Ising model on the checkerboard lattice: how to share the energy among clusters

The infinite checkerboard lattice consists of the integer points (x, y) with x + y odd, with metric R² = x² + y². Only symmetries that also keep the grid of points with x and y both even count. Each site has a spin σ = ±1, and H = Σ J σᵢσⱼ, counting each pair once, with couplings labelled by symmetry class.

class | R² | example | pairs per site
1 | 2 | (1,0) to (0,1) | 2
2 | 4 | (−1,0) to (1,0) | 1
2′ | 4 | (0,1) to (2,1) | 1

Bound the ground-state energy per site, E₀, for (J₁, J₂, J₂′) = (10, 3, 8), (5, 1, 3) and (−4, 1, 2).

With spatial averages C = ⟨σᵢσⱼ⟩, the energy per site is E = 2J₁C₁ + J₂C₂ + J₂′C₂′. If a cluster's energy ε averages to E over its symmetry images, then E₀ ≥ min ε. Equal shares divide each coefficient by the number of such terms in the cluster. Optimized shares, from a linear program, move weight between terms that are congruent under the lattice's symmetries. Consistent marginals also allow differences of congruent products that are not in H, which average to zero too. Every bound is checked exactly on all states. The clusters need not be nested, and a site's letter also stands for its value.

sites | cluster | terms in C₁, C₂, C₂′ | states up to symmetry
5 | a (0,−1), b (2,−1), c (1,0), d (0,1), e (2,1) | 4, 2, 2 | 14
7 | a (0,−1), b (2,−1), c (−1,0), d (1,0), e (3,0), f (0,1), g (2,1) | 8, 4, 2 | 48
9 | a (1,−2), b (0,−1), c (2,−1), d (−1,0), e (1,0), f (3,0), g (0,1), k (2,1), l (1,2) | 12, 4, 4 | 168
12 | a (−1,−2), b (1,−2), c (−2,−1), d (0,−1), e (2,−1), f (−1,0), g (1,0), k (−2,1), l (0,1), m (2,1), o (−1,2), p (1,2) | 16, 6, 8 | 570

The 5-site cluster can be checked by hand. The table below lists its states up to symmetry and a flip of all spins, with their sums of the terms in C₁, C₂, C₂′, and their energies.
For (10, 3, 8), equal shares for (C₁, C₂, C₂′) are (5, 3/2, 4), which gives ε₁ ≥ −11.
For (5, 1, 3), equal shares are (5/2, 1/2, 3/2), which gives ε₂ ≥ −6.
For (−4, 1, 2), equal shares are (−2, 1/2, 1), which gives ε₃ ≥ −5.

abcde | sums of its terms | 2ε₁ | 2ε₂ | 2ε₃
+++++ | 4, 2, 2 | 62 | 28 | −10
++++− | 2, 0, 0 | 20 | 10 | −8
+++−− | 0, −2, 2 | 10 | 4 | 2
++−++ | −4, 2, 2 | −18 | −12 | 22
++−+− | −2, 0, 0 | −20 | −10 | 8
+−++− | 0, 2, −2 | −10 | −4 | −2
+−+−+ | 0, −2, −2 | −22 | −8 | −6

For (10, 3, 8), take σ = −1 only where x − y ≡ 1 mod 4 (4-site √2×√2 cell). Its moments (C₁, C₂, C₂′) are (0, −1, −1), so E₀ ≤ −11. The table gives a lowest state of each cluster under equal shares, and its lower bounds. Gaps, in brackets, are relative to the ordering energy (a uniformly random configuration’s energy minus this one’s), 11. Consistent marginals gain nothing over optimized shares on these clusters. An entry “same” repeats the bound to its left.

sites | lowest state | equal | optimized
5 | +−+−+ | −11 | same
7 | +−−+++− | −33/2 (50%) | −11
9 | ++−−−++−+ | −79/6 (20%) | −11
12 | +−+−+−+−+−+− | −11 | same

So E₀ = −11. On 7 sites equal shares pick +−−+++−, which, averaged over the cluster's symmetries, gives ⟨ad⟩ = 0 but ⟨ac⟩ = −1, although these are congruent.

For (5, 1, 3), take σ = −1 only where x ≡ 1 mod 2 (2-site cell). Its moments are (−1, 1, 1), so E₀ ≤ −6. Gaps, in brackets, are relative to the ordering energy, 6. Consistent marginals gain nothing over optimized shares on these clusters.

sites | lowest state | equal | optimized
5 | ++−++ | −6 | same
7 | +−−+++− | −15/2 (25%) | −6
9 | +−−+++−−+ | −6 | same
12 | ++−−−++−−−++ | −6 | same

So E₀ = −6. On 7 sites equal shares pick +−−+++−, which gives ⟨af⟩ = 1 but ⟨cd⟩ = 0.

For (−4, 1, 2), take σ = +1 everywhere. Its moments are (1, 1, 1), so E₀ ≤ −5. Gaps, in brackets, are relative to the ordering energy, 5. Consistent marginals gain nothing over optimized shares on these clusters.

sites | lowest state | equal | optimized
5 | +++++ | −5 | same
7 | +−++−+− | −11/2 (10%) | −5
9 | +++++++++ | −5 | same
12 | ++++++++++++ | −5 | same

So E₀ = −5.

The linear programs for the two largest clusters took 0.08 s on 9 sites and 0.2 s on 12 sites.